A particle in an undecomino

· · A B · ·
· · C D E F
G H I J · ·
· · K · · ·

A to K are unit squares. Bound the lowest eigenvalue λ of the continuum −∇² in the lettered region, with ψ = 0 on its walls. Where is the coarse lower bound's slack?

Bounds are rounded outwards (lower ones down, upper ones up). Gaps come from the printed bounds.

Enlarging the region lowers λ, so the enclosing 6×4 box gives λ ≥ π²(1/36 + 1/16) ≥ 0.8910. Rounding it into a disc of the same area 11 also lowers it (Faber–Krahn), so λ ≥ 2.4048²π/11 ≥ 1.651. Along a wall-to-wall chord of length ℓ, the kinetic energy is at least π²/ℓ² per unit probability. Summed over the axis-parallel chords through a point, 1/ℓ² is 1/16 + 1/16 = 1/8 in C and I; 1/16 + 1/9 = 25/144 in D and J; 1/16 + 1/4 = 5/16 in A; 1/9 + 1/4 = 13/36 in B; 1/16 + 1 = 17/16 in E, F, G, H and K. So λ ≥ π²/8 ≥ 1.233.

The inscribed 2×3 rectangle ABCDIJ gives λ ≤ 13π²/36 ≤ 3.565. A better trial state mixes the normalized ground states of four rectangles, each extended by zero: u₁ on ABCDIJ (2×3, level 3.565), u₂ on ACIK (1×4, level 10.49), u₃ on CDEF (4×1, level 10.49) and u₄ on GHIJ (4×1, level 10.49). Where they overlap, (∫uᵢuⱼ, ∫∇uᵢ·∇uⱼ) is (0.534, 1.65) for u₁u₂; (0.429, 0.737) for u₁u₃; (0.214, 0.369) for u₁u₄; (0.139, 0.172) for u₂u₃; (0.335, 0.415) for u₂u₄. These are rounded to the safe side, and ψ = 20u₁ + u₂ + 2u₃ + u₄ has ∫ψ² ≥ 471.466 and ∫|∇ψ|² ≤ 1630.178, so λ ≤ 3.458.

Hersch's method gives each shared edge its own number p, and adds p∫ψ² over that edge to the energy on one side and −p∫ψ² on the other, which changes nothing in total. Each square then separates into intervals with these Robin coefficients at their ends (∞ at walls), and λ is at least the lowest square's level. The table gives each interval's two coefficients and its ground state, with rounded constants and coordinates measured within the square, and adds up the exact levels, each rounded down.

square | x ends: ground state | y ends: ground state | level ≥
A | (∞, −0.3): sin(1.35x) | (−0.6, ∞): sin(1.05(1−y)) | 1.829 + 1.108 = 2.937
B | (0.3, ∞): sin(1.74(1−x)) | (−1, ∞): (1−y) | 3.032
C | (∞, −0.1): sin(1.50x) | (0.1, 0.6): cos(0.782y − 0.13) | 2.263 + 0.611 = 2.874
D | (0.1, 2.6): sin(1.22(1−x) + 0.44) | (0.6, 1): cos(1.18y − 0.47) | 1.477 + 1.383 = 2.860
E | (−2.6, 2.6): exp(−2.6x) | (∞, ∞): sin(πy) | −6.760 + 9.869 = 3.109
F | (−2.6, ∞): sinh(2.57(1−x)) | (∞, ∞): sin(πy) | −6.604 + 9.869 = 3.265
G | (∞, −2.6): sinh(2.57x) | (∞, ∞): sin(πy) | −6.604 + 9.869 = 3.265
H | (2.6, −2.6): exp(2.6x) | (∞, ∞): sin(πy) | −6.760 + 9.869 = 3.109
I | (2.6, 0.3): sin(1.32x + 0.47) | (2.6, −0.1): sin(1.08y + 0.39) | 1.750 + 1.174 = 2.924
J | (−0.3, ∞): sin(1.35(1−x)) | (∞, −0.6): sin(1.05y) | 1.829 + 1.108 = 2.937
K | (∞, ∞): sin(πx) | (∞, −2.6): sinh(2.57y) | 9.869 − 6.604 = 3.265

Hence λ ≥ 2.860, set by D. Subdividing tightens this. Each row below uses the optimal p on its grid for the lower bound, and Rayleigh–Ritz with piecewise biquadratic functions for the upper one. Graded parts grow as 1:3:5:… from both ends.

parts per side | numbers p | functions | lower | upper | gap/upper | time
1 | 12 | 25 | 2.912 | 3.178 | 8.4% | 7 ms
2 equal | 68 | 137 | 2.975 | 3.144 | 5.4% | 20 ms
4 equal | 312 | 625 | 3.047 | 3.129 | 2.6% | 40 ms
8 equal | 1328 | 2657 | 3.086 | 3.123 | 1.2% | 0.1 s
8 graded | 1328 | 2657 | 3.102 | 3.120 | 0.58% | 0.1 s
16 graded | 5472 | 10945 | 3.1138 | 3.1188 | 0.16% | 0.5 s

The certificate's 2.860 closes 82% of the gap between Faber–Krahn's 1.651 and the upper bound 3.1188.

With undivided squares, the best p makes all 11 levels equal, and their Lagrange multipliers act as probabilities. On the best trial state the 11 inequalities have a total slack of 3.1188 − 2.912 ≈ 0.21. The shares, uncertified, are:

square | multiplier | trial probability | slack
D | 32.7% | 32.5% | 38.3%
C | 23.1% | 25.8% | 4.8%
I | 17.1% | 14.3% | 38.4%
J | 10.6% | 10.6% | 7.1%
B | 7.3% | 8.0% | 3.4%
A | 6.0% | 7.0% | 0.4%
E | 1.6% | 1.0% | 3.7%
H | 0.9% | 0.4% | 2.2%
K | 0.7% | 0.4% | 1.7%
the other two together | <0.1% | <0.1% | <0.1%